The dipole moment μ_z of isocyanogen from density matrices under an energy cap

Isocyanogen, CNCN, is linear, in the order C–N–C′–N′ along z. It has C–N = 1.19 Å, N–C′ = 1.31 Å and C′–N′ = 1.16 Å. Ĥ is the Coulomb Hamiltonian of 8 electrons (18 more are frozen) in 9 orbitals: 8σ² 9σ² 2π⁴ of Hartree–Fock (RHF) in cc-pVDZ, and the lowest 5 of the 7 virtual combinations closest to the STO-3G space. Its rounded integrals define a finite-basis problem, not the continuum one. Energies are in mEh, with totals counted from E(RHF) = −184.574 Eh. The Fock levels are 8σ −606 (92% on N′), 9σ −548 (94% on C), 2π −477 (45% on N′), 3π 156 (54% on C), 4π 376 (37% on C′) and 10σ 426 (50% on C′). Percentages are uncertified weights of orbitals on atoms and, below, of vectors in excitations i → a of the RHF determinant (only the largest are listed).

ψ is the lowest of 1386 ¹A₁ states (in C₂v), and A is the dipole moment μ_z, Σqz over all charges q, about the centre of nuclear charge (in D). Operators are projected on these states. Enclose ⟨A⟩ in ψ by semidefinite programs over the 504 elements of the one- and two-electron density matrices, given the electron number N, the spin S and an upper bound U on the energy. Bounds are rounded outwards. Widths are taken from the printed bounds; other table entries, intermediate steps and diagnostics use unrounded values.

The one-electron matrix of A has the rounded eigenvalues −9.7, −7.6 (×2), −1.2 (×2), −0.3, 8.2 (×2), 10.8, and the frozen electrons add 8.1. Filling the unrounded ones from either end with 4 pairs gives A₋ = −45 ≤ A ≤ A₊ = 62. Shell by shell, RHF gives 8.071 (frozen electrons) − 2×9.132 (8σ) + 2×10.281 (9σ) − 4×2.971 (2π) ≈ −1.52. Every state has ⟨O†O⟩ ≥ 0 for O ~ aa (D), a†a† (Q) and a†a (G), and ⟨O†O + OO†⟩ ≥ 0 for aaa (T1) and a†aa (T2). For O ~ a†a that keep its spin and spatial symmetry, the eigenstate ψ also obeys 9 Brillouin equations ⟨[Ĥ, O]⟩ = 0 (B) and, being the lowest, stability, ⟨[O†, [Ĥ, O]]⟩ ≥ 0 (St). So ⟨A⟩ lies between the extremes of A over all density matrices that pass these tests and have ⟨Ĥ⟩ ≤ U; no gap is needed. With U = −80.39, from full CI, verified dual solutions give these intervals, whose widths are in units of 0.166, the distance from RHF's −1.515 to the uncertified true −1.349:
conditions | largest block | seconds | energy ≥ | ⟨A⟩ | width
D and occupations ≤ 2 | 18 | 0.31 | −3913 | [−32, 37] | 420
DQ | 18 | 0.35 | −1494 | [−14, 22] | 220
DQG | 27 | 1.1 | −99 | [−3.7, 1.6] | 32
DQG + B | 27 | 0.97 | −99 | [−2.0, 0.0] | 12
DQG + T1 + T2 | 189 | 53 | −81.5 | [−2.0, −0.7] | 7.8
DQG + T1 + T2 + B | 189 | 50 | −81.5 | [−1.54, −1.14] | 2.4

B removes 62% of the DQG width. It cannot raise the energy bound, since the relaxed set is closed under orbital rotations. T1 and T2 take the distance from that bound to U from 18.61 to 1.11, for which a square-root law predicts a width of 5.3×√(1.11/18.61) ≈ 1.3; it is 1.3. Keeping occupations between 0 and 2, DQG + B gives [−2.6, 0.6] without D, [−2.3, 0.4] without Q and [−11, 21] without G.

On states of this N and S, with the squares O†O sorted by O's spin, the DQG certificates read, with rounded multipliers, A + 3.7 ⪰ 0.0683(U − Ĥ) + squares, whose mean in ψ includes 72% from singlet G, 11% from singlet D and 9.0% from triplet G; and 1.6 − A ⪰ 0.0749(U − Ĥ) + squares, whose mean in ψ includes 73% from singlet G, 11% from triplet G and 6.5% from singlet D. DQG's extreme one-electron density matrices (uncertified) differ most in:
element | of A | at the minimum | in ψ | at the maximum
2π–3π | 4 | −0.108 | 0.014 | 0.149
9σ–10σ | 1.4 | −0.070 | −0.020 | 0.004
8σ–10σ | 1.2 | 0.031 | 0.046 | 0.073
9σ | 10.3 | 1.939 | 1.970 | 1.959
The minimum has |⟨[Ĥ, O]⟩| = 210 for the rotation of 2π into 3π, and a violated doublet T2 condition, led by a†(9σ) a(9σ) a(3π). The maximum has |⟨[Ĥ, O]⟩| = 220 for the rotation of 2π into 3π, and a violated doublet T2 condition, led by a†(9σ) a(9σ) a(3π).

Looser caps give these intervals, beside the extremes over genuine states under the same cap:
cap U | all ¹A₁ states (uncertified) | DQG | DQG + B | DQG + B + St
none | – | [−45, 62] | [−39, 61] | [−21, 29]
0 (RHF) | [−7, 4] | [−7, 6] | [−3.7, 2.0] | [−3.7, 2.0]
−75.4 (CISD) | [−2.7, 0.03] | [−4.0, 2.0] | [−2.2, 0.1] | [−2.2, 0.1]
−80.39 (full CI) | [−1.41, −1.28] | [−3.7, 1.6] | [−2.0, 0.0] | [−2.0, 0.0]

Under the RHF and CISD caps, DQG + B gives a narrower interval than perfect knowledge of which density matrices belong to states would. With no cap, B and St leave 47% of DQG's interval, and B alone 93%. Every interval contains the RHF value, −1.515, so the direction of the correlation shift is not decided. ⟨A⟩ is negative, as DQG + T1 + T2 is the first to prove, so that the N′ end is the negative one.